Enclosing the natural occupation numbers of triplet H₃CP

H₃CP has C–P in that order along the threefold axis z, and one H in the yz plane. It has C–H = 1.10 Å, C–P = 1.85 Å and ∠HCP = 111°. Ĥ is the Coulomb Hamiltonian of 8 electrons (16 more are frozen) in 8 orbitals: 2e⁴ 7a₁² 3e² of Hartree–Fock (ROHF) in cc-pVDZ, and the lowest 3 of the 4 virtual combinations closest to the STO-3G space. Its rounded integrals define a finite-basis problem, not the continuum one. Energies are in mEh, with totals counted from E(ROHF) = −380.320 Eh. The spin-averaged Fock levels are 2e −569 (52% on C), 7a₁ −424 (60% on P), 3e −133 (98% on P), 8a₁ 439 (57% on P) and 4e 624 (52% on H). Percentages are uncertified weights of orbitals on sets of like atoms and, below, of vectors in excitations i → a of the ROHF determinant (only the largest are listed).

ψ is the lowest of 1192 ³A″ states (in Cs), and n₁ ≥ … ≥ n₈ are the eigenvalues of its spin-summed one-electron density matrix. Given sharp floors L under its energy and β under the next level, bound them from the energies E and occupations of trial states φ: configuration interaction truncated by excitation rank. Bounds are rounded outwards. Widths are taken from the printed bounds; other table entries, intermediate steps and diagnostics use unrounded values.

As an exception, sums of occupations come from their rounded bounds. The margin (±) from Weyl's inequality is rounded up.

The second ³A″ level (97% 7a₁ → 3e), rounded down, is β = 130. A verified Cholesky factorization of Ĥ − β plus a rank-one term proves that only ψ lies below it (this step needs the whole matrix, and is not timed below). A converged Temple bound gives L ≈ −36.520. By Eckart, the angle between φ and ψ has sin²θ ≤ (E − L)/(β − L). Half of any orbital's occupation is a probability, sin²α, and no measurement separates two states by more than their angle, so α moves by at most θ. By min–max this holds for each n_k.

CISD lies 0.71603 above L, so θ ≤ arcsin √(0.71603/166.520) ≈ 0.06563. Its n₆ = 0.0153 has α = 0.0876, so ψ's lies between 2 sin²(0.0876 − θ) and 2 sin²(0.0876 + θ), in [0, 0.047]. Its n₃ = 1.9842 has α = 1.4817, so ψ's lies between 2 sin²(1.4817 − θ) and 2 sin²(1.4817 + θ), in [1.952, 1.999]. Weyl's inequality with the trace distance gives only n₆ = 0.0153 ± 0.132, which does not even prove it positive. The last column divides by the uncertified true n₆ = 0.0165.
φ | dimension | ms to find φ | E − L | θ ≤ | true θ (uncertified) | n₃ of φ | of ψ | n₆ of φ | of ψ | width/n₆
ROHF | 1 | <0.1 | 36.5 | 0.488 | 0.16 | 2 | [1.561, 2] | 0 | [0, 0.439] | 27
CIS | 22 | 0.5 | 36.4 | 0.487 | 0.15 | 1.9999 | [1.551, 2] | 0.0001 | [0, 0.449] | 27
CISD | 178 | 4 | 0.716 | 0.0657 | 0.016 | 1.9842 | [1.952, 1.999] | 0.0153 | [0, 0.047] | 2.8
CISDT | 594 | 61 | 0.562 | 0.0582 | 0.014 | 1.9838 | [1.956, 1.998] | 0.0156 | [0.001, 0.043] | 2.5
CISDTQ | 1010 | 210 | 0.00603 | 0.00602 | 0.0012 | 1.9830 | [1.9807, 1.9852] | 0.0165 | [0.0143, 0.0188] | 0.27
CISDTQ5 | 1173 | 290 | 0.00177 | 0.00327 | 0.00063 | 1.9830 | [1.9817, 1.9842] | 0.0165 | [0.0153, 0.0177] | 0.15

With CISDTQ5's θ ≤ 0.00327:
occupation | φ's natural orbital | in φ | α | in ψ
n₁, n₂ | 100% 2e | 1.9852 | 1.4846 | [1.9840, 1.9863]
n₃ | 100% 7a₁ | 1.9830 | 1.4784 | [1.9817, 1.9842]
n₄, n₅ | 100% 3e | 1.0004 | 0.7856 | [0.993, 1.007]
n₆ | 100% 8a₁ | 0.0165 | 0.0909 | [0.0153, 0.0177]
n₇, n₈ | 100% 4e | 0.0147 | 0.0858 | [0.0135, 0.0159]

The weak occupations, from n₆ on, add up to [0.0423, 0.0495], while 8 less the others gives [0.029, 0.065]. Between 0.02 and 1.98, a common rule for choosing active orbitals, lie n₄ to n₅, and provably no others. Lowering L by 0.1 would widen n₆ to [0.008, 0.027], by 1 to [0.0003, 0.0562] and by 10 to [0, 0.212].

Varying C–P, with new orbitals, CISDTQ5 gives:
C–P | E − L | β − L | θ ≤ | n₃ of φ | of ψ | n₆ of φ | of ψ
1.60 Å | 0.000741 | 175 | 0.00206 | 1.9856 (2e) | [1.9848, 1.9863] | 0.0144 (4e) | [0.0137, 0.0152]
1.85 Å | 0.00177 | 167 | 0.00327 | 1.9830 (7a₁) | [1.9817, 1.9842] | 0.0165 (8a₁) | [0.0153, 0.0177]
2.20 Å | 0.00505 | 143 | 0.00595 | 1.9524 (7a₁) | [1.9487, 1.9560] | 0.0471 (8a₁) | [0.0435, 0.0508]
2.50 Å | 0.00967 | 120 | 0.00900 | 1.8970 (7a₁) | [1.888, 1.905] | 0.1027 (8a₁) | [0.094, 0.111]
3.00 Å | 0.0192 | 89 | 0.0147 | 1.7347 (7a₁) | [1.714, 1.755] | 0.2651 (8a₁) | [0.245, 0.286]

So n₆ rises at each step from 1.60 Å to 3.00 Å.